A Schur complement for the quantum dimer model on a graph of ten sites and 19 bonds

The bonds ⟨ij⟩ are 1–2, 1–3, 1–4, 2–4, 2–5, 3–4, 3–6, 3–7, 4–5, 4–7, 4–8, 5–8, 6–7, 6–9, 7–8, 7–9, 7–10, 8–10, 9–10. The states are the coverings of all sites by disjoint bonds. Each way of re-pairing two dimers has amplitude −t, and adds v to the energy of the covering that allows it. Enclose the lowest eigenvalue E₀ for
  (a) t = 1; v = 2
  (b) t = 1; v = 5
  (c) t = 1; v = −2
  (d) t = 2; v = −1

Bounds, including intermediate ones, are rounded outwards (lower ones down, upper ones up). Percentages come from the rounded numbers as printed.

(a) No off-diagonal element is positive, so by Perron–Frobenius some ground state is nonnegative and has every symmetry. Up to the site permutations (1 5)(3 8)(6 10) and (1 6)(2 9)(4 7)(5 10), the amplitudes (with their weights) are ψ₁ on [1–2 3–4 5–8 6–7 9–10] (4), ψ₂ on [1–2 3–4 5–8 6–9 7–10] (4), ψ₃ on [1–2 3–6 4–5 7–9 8–10] (4), ψ₄ on [1–2 3–6 4–7 5–8 9–10] (2). The weight w counts the configurations that share an amplitude. H is symmetric for the squared norm Σ wψ², and ⟨H⟩ = Σ wψ(Hψ)/Σ wψ². On the amplitudes, H acts as
  (Hψ)₁ = 6ψ₁ − ψ₂ − ψ₃ − ψ₄
  (Hψ)₂ = −ψ₁ + 4ψ₂ − ψ₃
  (Hψ)₃ = −ψ₁ − ψ₂ + 5ψ₃
  (Hψ)₄ = −2ψ₁ + 4ψ₄

Single out ψ₂, which has the lowest diagonal entry. Call its index a, and write Hₐₖ for the coefficient of ψₖ in (Hψ)ₐ. The block Q of the other amplitudes has no positive off-diagonal element. So for any positive vector u, it exceeds the diagonal matrix of the ratios dₖ = (Qu)ₖ/uₖ by a sum of squares. Eliminating those amplitudes then proves H ≥ E, if E is below every dₖ and Σₖ HₐₖHₖₐ/(dₖ − E) ≤ Hₐₐ − E. With u = (9, 8, 12) the ratios are 34/9, 31/8, 5/2, and E = 2.49 passes:
  1/(34/9 − 2.49) + 1/(31/8 − 2.49) ≤ 1.4986 ≤ 4 − 2.49 = 1.51.

For an upper bound, ψ = (8, 10, 7, 11) has Hψ = (20, 25, 17, 28) and ⟨H⟩ = (640 + 1000 + 476 + 616)/(256 + 400 + 196 + 242) = 1366/547 ≤ 2.4973. Ignoring the degeneracy H₂₂ = H₄₄, second-order perturbation theory, Hₐₐ − Σₖ HₐₖHₖₐ/(Hₖₖ − Hₐₐ), gives 4 − 1/2 − 1 = 2.5, provably too high.

Hence 2.49 ≤ E₀ ≤ 2.4973, a gap of 0.49% of the trial energy's depth below the best unsymmetrized configuration (at 4). Numerically (uncertified) E₀ ≈ 2.49650, so the lower bound has 89% of the slack.

(b) Now
  (Hψ)₁ = 15ψ₁ − ψ₂ − ψ₃ − ψ₄
  (Hψ)₂ = −ψ₁ + 10ψ₂ − ψ₃
  (Hψ)₃ = −ψ₁ − ψ₂ + 14ψ₃
  (Hψ)₄ = −2ψ₁ + 10ψ₄

Single out ψ₂. With u = (4, 3, 11) the ratios are 23/2, 38/3, 102/11, and E = 9.26 passes:
  1/(23/2 − 9.26) + 1/(38/3 − 9.26) ≤ 0.7400 ≤ 10 − 9.26 = 0.74.

For an upper bound, ψ = (3, 7, 2, 8) has Hψ = (28, 65, 18, 74) and ⟨H⟩ = (336 + 1820 + 144 + 1184)/(36 + 196 + 16 + 128) = 871/94 ≤ 9.2660. Ignoring the degeneracy H₂₂ = H₄₄, second-order perturbation theory gives 10 − 1/5 − 1/4 = 9.55, provably too high.

Hence 9.26 ≤ E₀ ≤ 9.2660, a gap of 0.82% of the trial energy's depth below the best unsymmetrized configuration (at 10). Numerically E₀ ≈ 9.26520, so the lower bound has 87% of the slack.

(c) Now
  (Hψ)₁ = −6ψ₁ − ψ₂ − ψ₃ − ψ₄
  (Hψ)₂ = −ψ₁ − 4ψ₂ − ψ₃
  (Hψ)₃ = −ψ₁ − ψ₂ − 7ψ₃
  (Hψ)₄ = −2ψ₁ − 4ψ₄

Single out ψ₃. With u = (1, …, 1) the ratios are −8, −5, −6, and E = −8.7 passes:
  1/(−8 + 8.7) + 1/(−5 + 8.7) ≤ 1.6989 ≤ −7 + 8.7 = 1.7.

With u = (2, 1, 1) the ratios are −7, −6, −8, and E = −8.25 passes:
  1/(−7 + 8.25) + 1/(−6 + 8.25) ≤ 1.2445 ≤ −7 + 8.25 = 1.25.

For an upper bound, ψ = (4, 2, 5, 2) has Hψ = (−33, −17, −41, −16) and ⟨H⟩ = (−528 − 136 − 820 − 64)/(64 + 16 + 100 + 8) = −387/47 ≤ −8.2340. Second-order perturbation theory gives −7 − 1 − 1/3 ≈ −8.333, provably too low.

Hence −8.25 ≤ E₀ ≤ −8.2340, a gap of 0.72% of the trial energy's depth below the best unsymmetrized configuration (at −6). Numerically E₀ ≈ −8.2361, so the lower bound has 87% of the slack.

(d) Now
  (Hψ)₁ = −3ψ₁ − 2ψ₂ − 2ψ₃ − 2ψ₄
  (Hψ)₂ = −2ψ₁ − 2ψ₂ − 2ψ₃
  (Hψ)₃ = −2ψ₁ − 2ψ₂ − 5ψ₃
  (Hψ)₄ = −4ψ₁ − 2ψ₄

Single out ψ₃. With u = (1, …, 1) the ratios are −7, −4, −6, and E = −8.52 passes:
  4/(−7 + 8.52) + 4/(−4 + 8.52) ≤ 3.5166 ≤ −5 + 8.52 = 3.52.

With u = (10, 7, 7) the ratios are −29/5, −34/7, −54/7, and E = −8.05 passes:
  4/(−29/5 + 8.05) + 4/(−34/7 + 8.05) ≤ 3.0306 ≤ −5 + 8.05 = 3.05.

For an upper bound, ψ = (7, 5, 8, 5) has Hψ = (−57, −40, −64, −38) and ⟨H⟩ = (−1596 − 800 − 2048 − 380)/(196 + 100 + 256 + 50) = −2412/301 ≤ −8.0132. Second-order perturbation theory gives −5 − 2 − 4/3 ≈ −8.333, provably too low.

Hence −8.05 ≤ E₀ ≤ −8.0132, a gap of 0.73% of the trial energy's depth below the best unsymmetrized configuration (at −3). Numerically E₀ ≈ −8.0157, so the lower bound has 93% of the slack.